The order of the low levels of BH₃⁶⁺ (triangle with a long tail, R = 1.25 bohr)

Two electrons move in the continuum around fixed nuclei: H(1), H(2) and B form an equilateral triangle of side R, and H(3) is a distance 2R beyond B, on the line from the triangle's centre, where R = 1.25. In atomic units Ĥ = h₁ + h₂ + 1/r₁₂, with h = −∇²/2 − 1/r_H(1) − 1/r_H(2) − 5/r_B − 1/r_H(3). Energies omit the nuclear repulsion, 1/1.25 + 2·5/1.25 + 5/2.5 + 2·1/3.637 ≈ 11.350. The point group is C2v, with H(1) at (0, 0.63, −1.12), H(2) at (0, −0.63, −1.12), B at (0, 0, −0.04) and H(3) at (0, 0, 2.46). Levels are numbered 1¹A₁, 2¹A₁, … in each sector. How much of their order can be proved?

Bounds are rounded outwards (lower ones down, upper ones up). Gaps come from the printed numbers.

The states of h below −1.54 are counted by the eigenvalues above 1 of its Birman–Schwinger kernel. Expanding that in 2024 Sturmians, with a bound on the rest, shows that eigenvalue number 31 is at most 0.963, so there are only 30: 13×a₁ + 7×b₂ + 7×b₁ + 3×a₂. Gaussian orbitals |i⟩ approximate those, and 7×a₁ + 4×b₂ + 3×b₁ + a₂ more allow for correlation. Bounds on their residuals prove h ≥ Σ eᵢ|i⟩⟨i| − 1.54(1 − P), where P projects on all 45. These are the main ones used below, with their radius about the centre of charge, their mean inverse distance from each kind of centre (which shows where they sit) and their e:

orbital | √⟨r²⟩ | ⟨1/r_H(1)⟩ | ⟨1/r_B⟩ | ⟨1/r_H(3)⟩ | e
1a₁ | 0.350 | 0.80 | 5.00 | 0.40 | −14.508
2a₁ | 1.15 | 1.26 | 1.25 | 0.31 | −5.759
1b₂ | 1.06 | 0.89 | 1.27 | 0.36 | −5.112
1b₁ | 1.03 | 0.73 | 1.31 | 0.37 | −4.924
3a₁ | 1.2 | 0.55 | 1.30 | 0.50 | −4.718
2b₂ | 1.6 | 0.97 | 0.80 | 0.34 | −3.315
4a₁ | 1.7 | 0.83 | 0.82 | 0.41 | −3.256
5a₁ | 2.2 | 0.51 | 0.65 | 0.83 | −3.024
2b₁ | 1.8 | 0.67 | 0.71 | 0.36 | −2.958

Without repulsion a configuration has its bare energy, the sum of its e. A state with an electron outside P is only known to lie above −14.508 − 1.54 = −16.048, a ceiling on every bound from these orbitals. Bazley's projection restores part of the repulsion: by Cauchy–Schwarz, 1/r₁₂ is at least the operator that is (Q r₁₂ Q)⁻¹ on a set Q of configurations and 0 elsewhere, so that replacement lowers every level. Here Q holds all 2025 products, and the true Ĥ in the same space gives upper bounds (50 s). Each gap is relative to the level's distance below the one-electron ion at −14.504.

level | leading configuration (uncertified) | its bare energy | lower | upper | gap
1¹A₁ | (1a₁)² 98% | −14.508 − 14.508 = −29.016 | −26.251 | −26.032 | 1.9%
1³A₁ | 1a₁ 2a₁ 98% | −14.508 − 5.759 = −20.267 | −19.262 | −19.248 | 0.30%
2¹A₁ | 1a₁ 2a₁ 96% | −14.508 − 5.759 = −20.267 | −19.143 | −19.104 | 0.85%
1³B₂ | 1a₁ 1b₂ 97% | −14.508 − 5.112 = −19.620 | −18.545 | −18.529 | 0.40%
1¹B₂ | 1a₁ 1b₂ 95% | −14.508 − 5.112 = −19.620 | −18.454 | −18.422 | 0.82%
1³B₁ | 1a₁ 1b₁ 97% | −14.508 − 4.924 = −19.432 | −18.327 | −18.310 | 0.45%
2³A₁ | 1a₁ 3a₁ 97% | −14.508 − 4.718 = −19.226 | −18.242 | −18.228 | 0.38%
1¹B₁ | 1a₁ 1b₁ 95% | −14.508 − 4.924 = −19.432 | −18.225 | −18.189 | 0.98%
3¹A₁ | 1a₁ 3a₁ 93% | −14.508 − 4.718 = −19.226 | −18.122 | −18.083 | 1.1%
3³A₁ | 1a₁ 4a₁ 75% | −14.508 − 3.256 = −17.764 | −17.095 | −17.079 | 0.62%
2³B₂ | 1a₁ 2b₂ 96% | −14.508 − 3.315 = −17.823 | −17.087 | −17.067 | 0.78%
4¹A₁ | 1a₁ 4a₁ 66% | −14.508 − 3.256 = −17.764 | −17.077 | −17.057 | 0.78%
2¹B₂ | 1a₁ 2b₂ 93% | −14.508 − 3.315 = −17.823 | −17.068 | −17.043 | 0.98%
4³A₁ | 1a₁ 5a₁ 73% | −14.508 − 3.024 = −17.532 | −16.927 | −16.912 | 0.62%
5¹A₁ | 1a₁ 5a₁ 61% | −14.508 − 3.024 = −17.532 | −16.874 | −16.844 | 1.3%
2³B₁ | 1a₁ 2b₁ 96% | −14.508 − 2.958 = −17.466 | −16.815 | −16.796 | 0.83%
2¹B₁ | 1a₁ 2b₁ 94% | −14.508 − 2.958 = −17.466 | −16.809 | −16.788 | 0.92%

The same calculation puts every other level at −16.689 or above, so exactly 9·1 + 8·3 = 33 states lie lower, counting each level's spin and spatial degeneracy. The proved order is 1¹A₁ < 1³A₁ < 2¹A₁ < 1³B₂ < 1¹B₂ < 1³B₁ < 2³A₁ < 1¹B₁ < 3¹A₁ < {3³A₁, 2³B₂, 4¹A₁, 2¹B₂} < 4³A₁ < 5¹A₁ < {2³B₁, 2¹B₁}, with chains of overlapping enclosures in braces. Within braces, 3³A₁ lies below 4¹A₁ and 2¹B₂. Repulsion puts 2³A₁ below 1¹B₁, although 1a₁ 3a₁ starts 0.206 above 1a₁ 1b₁.

Separate Temple–Lehmann bounds with correlated Gaussians narrow 1¹A₁ to [−26.0410414, −26.0410264], 1³A₁ to [−19.249258, −19.249022], 2¹A₁ to [−19.10706, −19.10664], 1³B₂ to [−18.530709, −18.530448] and 3¹A₁ to [−18.08618, −18.08529].

Where one configuration makes up at least half of both a triplet and a singlet of the same symmetry, the best of these enclosures test Hund's rule. The means are those of the pure configuration in each spin:

configuration | levels | ⟨r₁₂⟩ | ⟨1/r₁₂⟩ | singlet − triplet | lower level
1a₁ 2a₁ | 1³A₁, 2¹A₁ | 1.11, 1.07 | 1.06, 1.25 | [0.141962, 0.142618] | triplet
1a₁ 1b₂ | 1³B₂, 1¹B₂ | 1.05, 0.991 | 1.15, 1.32 | [0.076448, 0.108709] | triplet
1a₁ 1b₁ | 1³B₁, 1¹B₁ | 1.02, 0.960 | 1.18, 1.37 | [0.085, 0.138] | triplet
1a₁ 3a₁ | 2³A₁, 3¹A₁ | 1.15, 1.11 | 1.04, 1.26 | [0.14182, 0.15671] | triplet
1a₁ 4a₁ | 3³A₁, 4¹A₁ | 1.63, 1.62 | 0.754, 0.816 | [0.002, 0.038] | triplet
1a₁ 2b₂ | 2³B₂, 2¹B₂ | 1.53, 1.52 | 0.777, 0.813 | [−0.001, 0.044] | undecided
1a₁ 5a₁ | 4³A₁, 5¹A₁ | 2.10, 2.09 | 0.605, 0.658 | [0.038, 0.083] | triplet
1a₁ 2b₁ | 2³B₁, 2¹B₁ | 1.68, 1.68 | 0.698, 0.714 | [−0.013, 0.027] | undecided